Counting the levels of FeH²⁶⁺ under −12.5 at R = 0.6

An electron in ℝ³ has H = −½Δ − 26/r_A − 1/r_B in atomic units, with A and B fixed 0.6 apart. How many states, not counting spin, lie below E = −12.5?

Intervals for energies are rounded outwards (lower ends down, upper ends up). The percentage comes from the printed numbers.

The united atom, of charge 27, has n < 27/5 there, or 1 + 4 + 9 + 16 + 25 = 55 states. The classical phase space holds 52.0. None of this is a proof.

With ξ = (r_A+r_B)/0.6, η = (r_B−r_A)/0.6 and axial angular momentum ±m, 2r_Ar_B(H + 12.5) splits into
X = −∂(ξ²−1)∂ + m²/(ξ²−1) + 2.25(ξ²−1) − 16.2ξ and Y = −∂(1−η²)∂ + m²/(1−η²) + 2.25(1−η²) − 15η.
Its positive prefactor keeps the number of negative directions, so each pair of eigenvalues with αᵢ + βⱼ < 0 is one level under −12.5, whose united-atom name has l = j+m and n = i+l+1. On Laguerre and Legendre series X and Y are diagonal plus squares. Dropping all squares gives αᵢ ≥ 3(2i+m+1) − m²/4 − 39.96 and βⱼ ≥ l(l+1) − 15. Keeping the squares among the first N and L coefficients raises these floors, and setting the other coefficients to zero gives ceilings. That brackets the number of levels at each m:
N | L | m=0 | m=1 | m=2 | m=3 | m=4 | m≥5 | states | time
0 | 0 | 0–45 | 0–34 | 0–22 | 0–15 | 0–8 | 0–5 | 0–213 | 1 ms
2 | 3 | 5–39 | 5–27 | 3–16 | 3–6 | 1 | 0 | 29–139 | 8 ms
3 | 5 | 10–28 | 9–16 | 6–9 | 3–4 | 1 | 0 | 48–88 | 10 ms
4 | 7 | 14–21 | 10–14 | 6–7 | 3 | 1 | 0 | 54–71 | 10 ms
5 | 9 | 15–19 | 10–12 | 6 | 3 | 1 | 0 | 55–63 | 10 ms
6 | 12 | 15–17 | 10–11 | 6 | 3 | 1 | 0 | 55–59 | 20 ms
8 | 16 | 15 | 10 | 6 | 3 | 1 | 0 | 55 | 20 ms

Here are the eigenvalues, each certified to a unit in its last place, and the last β with which each α has a negative sum. All of them grow with m, so the first empty m ends the list.
m = 0: α = −26.3, −18.6, −12.6, −4.6, 5.7, 17.9, …; β = −9.4, 1.3, 9.7, 15.8, 22.6, 32.1, …. −26.3 pairs up to 22.6 (1sσ to 5gσ); −18.6 pairs up to 15.8 (2sσ to 5fσ); −12.6 pairs up to 9.7 (3sσ to 5dσ); −4.6 pairs up to 1.3 (4sσ, 5pσ); 5.7 pairs up to −9.4 (5sσ).
m = 1: α = −26.2, −17.7, −9.7, −0.2, 11.2, …; β = −3.3, 6.5, 14.5, 22.4, 32.0, …. −26.2 pairs up to 22.4 (2pπ to 5gπ); −17.7 pairs up to 14.5 (3pπ to 5fπ); −9.7 pairs up to 6.5 (4pπ, 5dπ); −0.2 pairs up to −3.3 (5pπ).
m = 2: α = −25.7, −16.3, −6.9, 3.9, …; β = 3.3, 12.8, 21.8, 31.8, …. −25.7 pairs up to 21.8 (3dδ to 5gδ); −16.3 pairs up to 12.8 (4dδ, 5fδ); −6.9 pairs up to 3.3 (5dδ).
m = 3: α = −25.0, −14.7, −4.0, …; β = 11.0, 21.0, 31.5, …. −25.0 pairs up to 21.0 (4fφ, 5gφ); −14.7 pairs up to 11.0 (5fφ).
m = 4: α = −24.1, −13.0, …; β = 20.0, 31.1, …. −24.1 pairs up to 20.0 (5gγ).
m = 5: α = −23.1, …; β = 30.6, …. No sum is negative.
That makes exactly 15 + 2×(10 + 6 + 3 + 1) = 55 states.

The last level in is 5sσ, in [−14.2, −14.1], and the first out is 6fσ, in [−10.4, −10.3]. Phase space was 5.5% too low.

At R = 1.2, X's last terms become 9(ξ²−1) − 32.4ξ, and Y's 9(1−η²) − 30η.
m = 0: α = −34.2, −26.7, −15.6, −1.3, 15.6, 34.8, …; β = −20.9, −3.6, 11.2, 22.8, 30.5, 38.3, …. −34.2 pairs up to 30.5 (1sσ to 5gσ); −26.7 pairs up to 22.8 (2sσ to 5fσ); −15.6 pairs up to 11.2 (3sσ to 5dσ); −1.3 pairs up to −3.6 (4sσ, 5pσ); 15.6 pairs up to −20.9 (5sσ).
m = 1: α = −32.8, −22.4, −9.4, 6.4, 24.5, …; β = −11.5, 4.7, 18.1, 28.7, 38.0, …. −32.8 pairs up to 28.7 (2pπ to 5gπ); −22.4 pairs up to 18.1 (3pπ to 5fπ); −9.4 pairs up to 4.7 (4pπ, 5dπ); 6.4 pairs up to −11.5 (5pπ).
m = 2: α = −30.6, −18.1, −3.3, 13.8, …; β = −1.6, 13.5, 26.1, 37.2, …. −30.6 pairs up to 26.1 (3dδ to 5gδ); −18.1 pairs up to 13.5 (4dδ, 5fδ); −3.3 pairs up to −1.6 (5dδ).
m = 3: α = −27.9, −13.7, 2.6, …; β = 8.8, 23.2, 35.9, …. −27.9 pairs up to 23.2 (4fφ, 5gφ); −13.7 pairs up to 8.8 (5fφ).
m = 4: α = −25.0, −9.2, …; β = 20.0, 34.3, …. −25.0 pairs up to 20.0 (5gγ).
m = 5: α = −21.8, …; β = 32.3, …. No sum is negative.
That makes exactly 15 + 2×(10 + 6 + 3 + 1) = 55 states.

At R = 2.4, X's last terms become 36(ξ²−1) − 64.8ξ, and Y's 36(1−η²) − 60η.
m = 0: α = −58.3, −41.0, −18.7, 7.3, 36.5, 68.6, …; β = −44.5, −14.8, 11.8, 34.7, 52.9, 62.6, …. −58.3 pairs up to 52.9 (1sσ to 5gσ); −41.0 pairs up to 34.7 (2sσ to 5fσ); −18.7 pairs up to 11.8 (3sσ to 5dσ); 7.3 pairs up to −14.8 (4sσ, 5pσ); 36.5 pairs up to −44.5 (5sσ).
m = 1: α = −51.1, −30.9, −6.6, 21.1, 51.8, …; β = −28.9, −0.6, 24.3, 45.2, 60.5, …. −51.1 pairs up to 45.2 (2pπ to 5gπ); −30.9 pairs up to 24.3 (3pπ to 5fπ); −6.6 pairs up to −0.6 (4pπ, 5dπ); 21.1 pairs up to −28.9 (5pπ).
m = 2: α = −43.4, −20.8, 5.4, 34.7, …; β = −12.9, 13.8, 37.1, 55.9, …. −43.4 pairs up to 37.1 (3dδ to 5gδ); −20.8 pairs up to 13.8 (4dδ, 5fδ); 5.4 pairs up to −12.9 (5dδ).
m = 3: α = −35.4, −10.7, 17.3, …; β = 3.4, 28.6, 50.3, …. −35.4 pairs up to 28.6 (4fφ, 5gφ); −10.7 pairs up to 3.4 (5fφ).
m = 4: α = −27.1, −0.4, …; β = 20.0, 43.9, …. −27.1 pairs up to 20.0 (5gγ).
m = 5: α = −18.6, …; β = 37.1, …. No sum is negative.
That makes exactly 15 + 2×(10 + 6 + 3 + 1) = 55 states.